Zero-energy scattering off a soft barrier

(a) In three dimensions H = −∇² + V (ħ²/2m = 1), with V = 2 for r < 1 and V = 0 beyond. The regular zero-energy solution with ℓ = 0 has the radial part 1 − a/r outside. Enclose a.
(b) The regular zero-energy solution with ℓ = 1 has the radial part r(1 − a/r³) outside. The rest is as in (a).
(c) The regular zero-energy solution with ℓ = 2 has the radial part r²(1 − a/r⁵) outside. The rest is as in (a).

Bounds are rounded outwards (lower ones down, upper ones up). Gaps and percentages come from the rounded numbers as printed.

(a) Write that part as f. Then f + Kf = 1, where K takes each rⁿ in Vf to (n + 3 − rⁿ⁺²)/((n + 2)(n + 3)). K is positive for the product (f, g) = ∫Vfg r²dr, and a = (1, (1 + K)⁻¹1). The Born terms are mₖ = (1, Kᵏ1).

m₀ = (1, 1) = 2/3. As K ≥ 0, a ≤ 2/3 < 0.66666667.

K1 = 1 − r²/3, so m₁ = (1, K1) = 2/3 − 2/15 = 8/15. Schwinger's a ≥ 2(1, g) − (g, (1 + K)g) with constant g gives a ≥ m₀²/(m₀ + m₁) = (2/3)²/(6/5) = 10/27 > 0.37037037.

m₂ = (K1, K1) = 2/3 − 4/15 + 2/63 = 136/315. The same step on m₀ − a = (1, K(1 + K)⁻¹1) gives a ≤ m₀ − m₁²/(m₁ + m₂) = 2/3 − (8/15)²/(304/315) = 106/285 < 0.37192983.

K²1 = 5/6 − r²/3 + r⁴/30, so m₃ = (K1, K²1) = 5/9 − 11/45 + 13/315 − 1/405 = 992/2835. With g spanned by 1 and K1, the matrix of 1 + K is M = [[6/5, 304/315], [304/315, 2216/2835]], and b = (m₀, m₁) gives a ≥ b·M⁻¹b = 10/27 + (−8/2835)²/(328/59535) = 686/1845 > 0.37181571.

m₄ = (K²1, K²1) = 25/54 − 2/9 + 1/21 − 2/405 + 1/4950 = 44224/155925. Now the matrix of K + K² is M = [[304/315, 2216/2835], [2216/2835, 1568/2475]], and b = (m₁, m₂) gives a ≤ m₀ − b·M⁻¹b = 2/3 − [28/95 + (−4/17955)²/(11684/26663175)] < 0.37181657.

So 0.37181571 ≤ a ≤ 0.37181657, a gap of 0.00023% of a itself. Numerically (uncertified) a ≈ 0.371816545. On the same scale the lower bounds 0.37037037 and 0.37181571 miss it by 0.39% and 0.00022%, and the upper bounds 0.66666667, 0.37192983 and 0.37181657 by 79%, 0.030% and under 0.0001%. The partial sums of the Born series Σ(−1)ᵏmₖ are 0.667, 0.133, 0.565, 0.215 and 0.499.

(b) Write that part as rf. Then f + Kf = 1, where K takes each rⁿ in Vf to ((n + 5)/3 − rⁿ⁺²)/((n + 2)(n + 5)). K is positive for the product (f, g) = (1/3)∫Vfg r⁴dr, and a = (1, (1 + K)⁻¹1).

m₀ = (1, 1) = 2/15. As K ≥ 0, a ≤ 2/15 < 0.1333334.

K1 = 1/3 − r²/5, so m₁ = (1, K1) = 2/45 − 2/105 = 8/315. Schwinger's a ≥ 2(1, g) − (g, (1 + K)g) with constant g gives a ≥ m₀²/(m₀ + m₁) = (2/15)²/(10/63) = 14/125 = 0.112.

m₂ = (K1, K1) = 2/135 − 4/315 + 2/675 = 8/1575. The same step on m₀ − a = (1, K(1 + K)⁻¹1) gives a ≤ m₀ − m₁²/(m₁ + m₂) = 2/15 − (8/315)²/(16/525) = 106/945 < 0.1121694.

K²1 = 7/90 − r²/15 + r⁴/70, so m₃ = (K1, K²1) = 7/2025 − 17/4725 + 19/14175 − 1/5775 = 32/31185. With g spanned by 1 and K1, the matrix of 1 + K is M = [[10/63, 16/525], [16/525, 136/22275]], and b = (m₀, m₁) gives a ≥ b·M⁻¹b = 14/125 + (−8/39375)²/(4952/19490625) = 486/4333 > 0.1121624.

So 0.1121624 ≤ a ≤ 0.1121694, a gap of 0.0062% of a itself. Numerically (uncertified) a ≈ 0.11216252. On the same scale the lower bounds 0.1120000 and 0.1121624 miss it by 0.14% and 0.00011%, and the upper bounds 0.1333334 and 0.1121694 by 19% and 0.0061%. The partial sums of the Born series Σ(−1)ᵏmₖ are 0.133, 0.108, 0.113 and 0.112.

(c) Write that part as r²f. Then f + Kf = 1, where K takes each rⁿ in Vf to ((n + 7)/5 − rⁿ⁺²)/((n + 2)(n + 7)). K is positive for the product (f, g) = (1/5)∫Vfg r⁶dr, and a = (1, (1 + K)⁻¹1).

m₀ = (1, 1) = 2/35. As K ≥ 0, a ≤ 2/35 < 0.0571429.

K1 = 1/5 − r²/7, so m₁ = (1, K1) = 2/175 − 2/315 = 8/1575. Schwinger's a ≥ 2(1, g) − (g, (1 + K)g) with constant g gives a ≥ m₀²/(m₀ + m₁) = (2/35)²/(14/225) = 18/343 > 0.0524781.

m₂ = (K1, K1) = 2/875 − 4/1575 + 2/2695 = 296/606375. The same step on m₀ − a = (1, K(1 + K)⁻¹1) gives a ≤ m₀ − m₁²/(m₁ + m₂) = 2/35 − (8/1575)²/(3376/606375) = 698/13293 < 0.0525089.

So 0.0524781 ≤ a ≤ 0.0525089, a gap of 0.059% of a itself. Numerically (uncertified) a ≈ 0.05250804. On the same scale the lower bound misses it by 0.057%, and the upper bounds 0.0571429 and 0.0525089 by 8.8% and 0.0016%. The partial sums of the Born series Σ(−1)ᵏmₖ are 0.0571, 0.0521 and 0.0526.